The one-dimensional exponential model of Be⁺

Three electrons on a continuous line repel by w(r) = exp(−r/3), in atomic units. A nucleus of charge 4 attracts each with v(x) = −4 exp(−|x|/3). E is the lowest quartet, and E′ the second quartet.

Bounds, including those on v, orbital energies and Onsager's cost, are rounded outwards (lower ones down, upper ones up). Gaps and the percentage recovered come from the printed numbers.

Cutting the line at ±15 with Neumann conditions can only lower E, and v ≥ −0.027 outside. With one, two or three electrons out there, their repulsion dropped and the rest bounded as below, the energy is at least −4.622 − 0.027 = −4.649, −3.106 − 2 × 0.027 = −3.160 or −3 × 0.027 = −0.081. So a lower bound for |x| < 15 holds on the whole line, up to −4.649.

At the nucleus, v(0) = −4. Inside the cuts, orbitals 1 to 5 have energies of at least −3.106, −2.083, −1.518, −1.070, −0.751. Dropping w gives E ≥ −3.106 − 2.083 − 1.518 = −6.707.

Onsager: w is positive definite, so the three electrons with countercharge 1.8 at 0 have energy ≥ 0, self-terms included. In place of their repulsion, v becomes −2.2 exp(−|x|/3), at a cost of ½(3 + 1.8²)w(0) ≤ 3.120. The new levels inside the cuts give E ≥ −1.612 − 0.962 − 0.626 − 3.120 = −6.320, recovering 27% of w's effect (about 1.43).

A preliminary trial state gives E ≤ −5.28. Bazley's inequality w ≥ P[P(w + c)⁻¹P]⁻¹P − c holds for any projection P and shift c > 0. If P keeps the orbital products with energy under the cutoff −5.28 + 3c, all others stay at or above −5.28, and a finite matrix gives the bound. Projected singly, the pairs in the orbitals (1,2,3), even or odd under exchange, would trade means for harmonic means:
pair | number | ⟨w⟩ | 1/⟨1/(w + 0.2)⟩ − 0.2
(1,2) odd | 1 | 0.653 − 0.074 ≈ 0.579 | 0.553
(1,3) odd | 1 | 0.534 − 0.020 ≈ 0.514 | 0.483
(2,3) odd | 1 | 0.536 − 0.120 ≈ 0.416 | 0.365
First order is about −6.707 + 0.579 + 0.514 + 0.416 ≈ −5.198. The cutoff −4.68 keeps 20 quartets and gives −5.291. The best trial state's main configurations in the first eight orbitals have these uncertified weights.
orbitals | energy | in that matrix's lowest state | in the best trial state
(1,2,3) | −3.106 − 2.083 − 1.518 = −6.707 | 0.8935 | 0.8879
(1,2,5) | −3.106 − 2.083 − 0.751 = −5.940 | 0.0564 | 0.0594
(1,3,4) | −3.106 − 1.518 − 1.070 = −5.694 | 0.0496 | 0.0518
(1,4,5) | −3.106 − 1.070 − 0.751 = −4.927 | 0.0002 | 0.0003
(2,3,5) | −2.083 − 1.518 − 0.751 = −4.352 | left out | 0.0002
all others | – | 0.0003 | 0.0004

Rayleigh–Ritz with walls at ±15 gives upper bounds, and gaps are relative to w's effect, 1.43.
c | cutoff | Neumann states | lower | upper | gap | time
0.2 | −4.68 | 20 | −5.2909 | −5.2808 | 0.71% | 70 ms
0.5 | −3.78 | 54 | −5.2842 | −5.2813 | 0.20% | 0.11 s
1 | −2.28 | 217 | −5.28241 | −5.28177 | 0.045% | 0.15 s
2 | 0.72 | 1233 | −5.28202 | −5.28191 | 0.0077% | 1.4 s
With fewer states, Neumann cuts at ±2 give −5.304 inside but only −7.253 outside, and walls there give −2.997. Neumann cuts at ±6 give −5.287 inside and −5.164 outside, and walls there give −5.278. Altogether −5.28202 ≤ E ≤ −5.28191.

The same method encloses the other state.
state | bound without w (inside the cuts) | main orbitals and weight | lower | upper | minus E
second quartet | −6.259 | (1,2,4), 77% | −4.96377 | −4.96365 | [0.31814, 0.31837]

Heavier nuclei give:
nuclear charge | E | E′ − E
5 | [−7.24079, −7.24043] | [0.43614, 0.43683]
6 | [−9.28081, −9.28057] | [0.54374, 0.54420]
8 | [−13.52902, −13.52887] | [0.73913, 0.73961]